Stability against breakup of charges (+1, −1, +3, −1, −2) of masses (10, 10, 5, 1, 1)

Five point charges move in continuous three-dimensional space, with H = Σ pᵢ²/2mᵢ + Σᵢ<ⱼ qᵢqⱼ/rᵢⱼ and ħ = 1. Particles 1 to 5 have charges +1, −1, +3, −1, −2 and masses 10, 10, 5, 1, 1. E is the bottom of the spectrum, at zero total momentum. Labels such as 12 name groups of particles. Is there a bound state, and by how much?

All bounds are rounded outwards (lower ones down, upper ones up). Percentages come from the printed numbers and, except the first trial function's, are rounded down.

By the HVZ theorem the continuum starts at the lowest breakup into two fragments. A trial energy proves binding only against lower bounds on those. A fragment with no attraction counts as 0, and a pair with attraction −g/r and ν = 1/mᵢ + 1/mⱼ has −g²/(2ν). Triples are bounded below by a verified local energy (Barta) or by their pairs, and quadruples by a splitting into triples. Upper bounds come from Gaussians or from their own breakups. Rounded outwards:
12: g = 1, ν = 0.2, energy −2.5
14: g = 1, ν = 1.1, energy [−0.45455, −0.45454]
15: g = 2, ν = 1.1, energy [−1.81819, −1.81818]
23: g = 3, ν = 0.3, energy −15
34: g = 3, ν = 1.2, energy −3.75
35: g = 6, ν = 1.2, energy −15
123: [−15.02688, −15.00000], not shown to be below its pair 23
124: [−2.50410, −2.50000], not shown to be below its pair 12
125: [−2.50300, −2.50000], not shown to be below its pair 12
134: [−3.75728, −3.75000], not shown to be below its pair 34
135: [−15.02080, −15.00000], not shown to be below its pair 35
145: [−1.82122, −1.81818], not shown to be below its pair 15
234: [−16.89952, −16.86894], at least 12% below its pair 23
235: [−22.94880, −22.89566], at least 52% below its pair 23
345: [−15.58864, −15.54683], at least 3.6% below its pair 35
1234: [−16.91487, −16.86894]
1235: [−23.21945, −22.89566]
1245: [−2.50381, −2.50000]
1345: [−15.72510, −15.56176]
2345: [−23.02645, −22.89566]

The breakups are:
fragments | their charges | energy
235 + 14 | 0, 0 | [−23.40335, −23.35020]
2345 + 1 | −1, +1 | [−23.02645, −22.89566]
1235 + 4 | +1, −1 | [−23.21945, −22.89566]
234 + 15 | +1, −1 | [−18.71771, −18.68712]
345 + 12 | 0, 0 | [−18.08864, −18.04683]
124 + 35 | −1, +1 | [−17.50410, −17.50000]
1234 + 5 | +2, −2 | [−16.91487, −16.86894]
145 + 23 | −2, +2 | [−16.82122, −16.81818]
1345 + 2 | +1, −1 | [−15.72510, −15.56176]
135 + 24 | +2, −2 | [−15.02080, −15.00000]
123 + 45 | +3, −3 | [−15.02688, −15.00000]
125 + 34 | −2, +2 | [−6.25300, −6.25000]
134 + 25 | +3, −3 | [−3.75728, −3.75000]
1245 + 3 | −3, +3 | [−2.50381, −2.50000]
245 + 13 | −4, +4 | 0
The lowest is 235 + 14.

A first trial function is exp(−Σ aᵢⱼrᵢⱼ²), with a₁₂ = 0.048, a₁₄ = 0.23, a₁₅ = 0.0063, a₂₃ = 27, a₃₄ = 0.012, a₃₅ = 3.7 and the rest zero. Its kinetic energy is (3/2)Σaν ≈ (3/2)(0.048 × 0.2 + 0.23 × 1.1 + 0.0063 × 1.1 + 27 × 0.3 + 0.012 × 1.2 + 3.7 × 1.2) ≈ 19.24. Each ⟨1/r⟩ is √(8/(πΩ)), where Ω is the pair's resistance in a network of conductances aᵢⱼ: Ω₁₂ = 15.22, Ω₁₃ = 15.24, Ω₁₄ = 4.170, Ω₁₅ = 15.46, Ω₂₃ = 0.03702, Ω₂₄ = 17.89, Ω₂₅ = 0.3068, Ω₃₄ = 17.90, Ω₃₅ = 0.2699, Ω₄₅ = 18.12. The potential energy is −0.4090 + 3 × 0.4088 − 0.7815 − 2 × 0.4058 − 3 × 8.294 + 0.3773 + 2 × 2.881 − 3 × 0.3772 − 6 × 3.072 + 2 × 0.3749 ≈ −38.33. The total, about −19.09, is 18% short of −23.40335.

Sums of such Gaussians, with every aᵢⱼ locally optimized as a random search adds terms, under a growing cap on their widths, give in ball arithmetic the upper bounds U. Margins are relative, and rounded down.
Gaussians | U | margin below −23.40335 | below −23.35020 (no proof) | seconds
1 | −19.334 | −17.4% | −17.2% | 0.05
4 | −22.694 | −3.04% | −2.82% | 0.2
12 | −23.249 | −0.660% | −0.434% | 0.9
35 | −23.33866 | −0.277% | −0.0495% | 1.8
100 | −23.34949 | −0.231% | −0.00305% | 5.4
300 | −23.34989 | −0.229% | −0.00133% | 26

The best U stays 3.1×10⁻⁴ above the fragments' upper bound, with ⟨r₄₅⟩ = 37 in the last trial state. So no binding is found, though these bounds don't exclude it. A separate splitting of H into triples gives E ≥ −24.566, so the binding energy is at most 1.22.